Is there a complete gap above band 8 of a simple cubic lattice with space group Pa3̄?

An atom in the infinite continuum has H = −∇² + V with

V = 1.5 [cos(2x + y) − cos(2x − y) + cyclic].

Lengths are in units of a/2π and energies of (2πħ/a)²/2m, for a cube of side a. Reciprocal vectors G = (h, j, l) have integer entries, and |G|² = h² + j² + l². Bound Δ = min E₉(k) − max E₈(k), over the whole Brillouin zone of the primitive cell. “+ cyclic” adds the two images, under x → y → z → x, of all the terms before it in its sum.

Bounds are rounded outwards (lower ones down, upper ones up), and squared distances are rounded up. Percentages and bounds on Δ come from the printed numbers, unless marked “before rounding” or “by slope”.

Term by term V ≥ −(1.5×6) = −9, and subdividing the cell proves V ≥ v = −6.93. Treated as separate oscillators (uncertified), the wells give Δ ≈ 4.6.

well at (in units of π) | per primitive cell | V | curvatures κ | quanta √(2κ) | lowest level
(0.30, 0.30, 0.30) | 8 | −6.93 | 10.4, 10.4, 13.9 | 4.56, 4.56, 5.27 | 0.27

Symmetry and time reversal leave 1/24 of the zone, a polyhedron with corners Γ = (0, 0, 0), X = (1/2, 0, 0), M = (1/2, 1/2, 0), M′ = (1/2, 0, 1/2) and R = (1/2, 1/2, 1/2), where |k|² ≤ 3/4. Plane waves up to a cutoff give upper bounds. On the rest H(k) ≥ d(G) = (|G| − |k|max)² − 6.93. If every d exceeds 1.1, subtracting Σ V|G⟩⟨G|V/(d − 1.1) over them (Schur) gives a lower matrix, whose levels below 1.1 are lower bounds at every k. Where a coarse search puts the edges, the two matrices give:

G² up to | waves | least d | E₈ at Γ | E₉ at X
3 | 27 | (√4 − 0.866)² − 6.93 ≈ −5.6 | ≤ 0.60, no lower bound | ≤ 1.35, no lower bound
6 | 81 | (√8 − 0.866)² − 6.93 ≈ −3.1 | ≤ −0.15, no lower bound | ≤ 0.94, no lower bound
10 | 147 | (√11 − 0.866)² − 6.93 ≈ −0.9 | ≤ −0.38, no lower bound | ≤ 0.80, no lower bound
16 | 257 | (√17 − 0.866)² − 6.93 ≈ 3.7 | [−0.77, −0.57] | [0.56, 0.69]
22 | 461 | (√24 − 0.866)² − 6.93 ≈ 9.3 | [−0.618, −0.601] | [0.6583, 0.6666]

With 461 waves, the symmetry points and corners show that Δ ≤ 0.67 + 0.62 = 1.29:

k | levels for V = 0 | lower bands, roughly | E₈ | E₉
Γ | 0, 1 (×6), 2 (×12) | −1.3, −0.9, −0.9, −0.9, −0.8, −0.8, −0.8 | [−0.62, −0.60] | [0.73, 0.75]
X | 1/4 (×2), 5/4 (×8) | −1.2, −1.2, −0.9, −0.9, −0.9, −0.9, −0.7 | [−0.74, −0.72] | [0.65, 0.67]
M | 1/2 (×4), 3/2 (×8) | −1.1, −1.1, −1.1, −1.1, −0.8, −0.8, −0.8 | [−0.81, −0.79] | [0.82, 0.84]
R | 3/4 (×8), 11/4 (×24) | −1.0, −1.0, −1.0, −1.0, −0.9, −0.9, −0.9 | [−0.94, −0.92] | [0.95, 0.97]

In between, use that H(k) − |k|² is affine in k. Cut the domain into eight cells and freeze the eight lowest states of each centre. Their top Ritz value is at least E₈ and convex in k, so the corners prove E₈ ≤ −0.50:

corners (worst 6 cells) | top Ritz value there
(1/4, 1/4, 1/4), X, M, R | −0.65, −0.50, −0.67, −0.71
(1/4, 1/4, 1/4), X, M′, R | −0.64, −0.51, −0.67, −0.70
Γ, (1/4, 0, 0), (1/4, 0, 1/4), (1/4, 1/4, 1/4) | −0.51, −0.60, −0.63, −0.61
Γ, (1/4, 0, 0), (1/4, 1/4, 0), (1/4, 1/4, 1/4) | −0.51, −0.60, −0.63, −0.61
(1/4, 1/4, 0), X, M, (1/4, 1/4, 1/4) | −0.64, −0.59, −0.67, −0.62
(1/4, 0, 0), X, (1/4, 0, 1/4), (1/4, 1/4, 1/4) | −0.60, −0.64, −0.63, −0.61

For E₉, cut the domain afresh, and in each cell add to the lower matrix a large multiple of the projector on the centre's eight lowest states. That has rank eight, so the least eigenvalue μ is still at most E₉. For any point c, μ − |k − c|² is concave in k, so its least value at the corners bounds the whole cell. With rounded entries this gives E₉ ≥ 0.56:

corners (worst 6 cells) | μ there | c | squared distance to c | least difference
Γ, X, (1/4, 0, 1/4), (1/4, 1/4, 1/4) | 0.66, 0.60, 0.67, 0.70 | (0.31, 0, 0) | 0.10, 0.04, 0.07, 0.13 | 0.56
(1/4, 0, 1/4), X, M′, (1/4, 1/4, 1/4) | 0.67, 0.58, 0.76, 0.71 | (0.48, 0.02, 0.07) | 0.09, 0.01, 0.19, 0.14 | 0.57
(1/4, 1/4, 1/4), X, M′, (1/2, 1/4, 1/4) | 0.72, 0.58, 0.75, 0.76 | (0.49, 0.01, 0.08) | 0.15, 0.01, 0.18, 0.09 | 0.57
Γ, X, (1/4, 1/4, 0), (1/4, 1/4, 1/4) | 0.66, 0.61, 0.67, 0.71 | (0.3, 0, 0) | 0.09, 0.04, 0.07, 0.13 | 0.57
(1/4, 1/4, 0), X, M, (1/4, 1/4, 1/4) | 0.67, 0.61, 0.77, 0.71 | (0.46, 0.09, 0.04) | 0.08, 0.02, 0.18, 0.12 | 0.59
(1/4, 1/4, 1/4), X, M, (1/2, 1/4, 1/4) | 0.71, 0.60, 0.77, 0.75 | (0.46, 0.08, 0.04) | 0.12, 0.01, 0.18, 0.08 | 0.59

Conversely, E₈ ≥ −0.618 at Γ and E₉ ≤ 0.6666 at X, so Δ ≤ 1.2846. The slack is the distance to that, as a share of its size. Now bisect the worst cell repeatedly, each half keeping its parent's bound if that is better. Here the corner values and distances aren't rounded. For comparison, the last column uses only that √(E + 6.93) has slope at most 1 in k, with at least as many cells.

cells | max E₈ ≤ | min E₉ ≥ | Δ ≥ | slack | time | Δ ≥, by slope
2 + 2 | −0.29 | 0.46 | 0.75 | 42% | 0.4 s | −3.50
8 + 8 | −0.50 | 0.57 | 1.07 | 17% | 1.9 s | −1.69
40 + 40 | −0.600 | 0.646 | 1.246 | 3.0% | 10 s | −0.56

So 1.246 ≤ Δ ≤ 1.2846, and the gap is complete. Before rounding, the cutoff's uncertainty in the two levels behind the upper bound makes up 66% of this interval. The cells that could still hold the edges are too spread out to locate them. The oscillator estimate is about 3.6 to 3.7 times the gap.

The same proof at other depths gives:

V scaled by | max E₈ | min E₉ | Δ
0.25 | [1.70, 1.72] | [1.34, 1.35] | [−0.38, −0.35]
0.5 | [1.06, 1.08] | [1.22, 1.24] | [0.14, 0.18]
0.75 | [0.27, 0.29] | [0.98, 0.99] | [0.69, 0.72]
1 | [−0.618, −0.600] | [0.646, 0.6666] | [1.246, 1.2846]

The gap opens between 0.25 and 0.5 times this depth.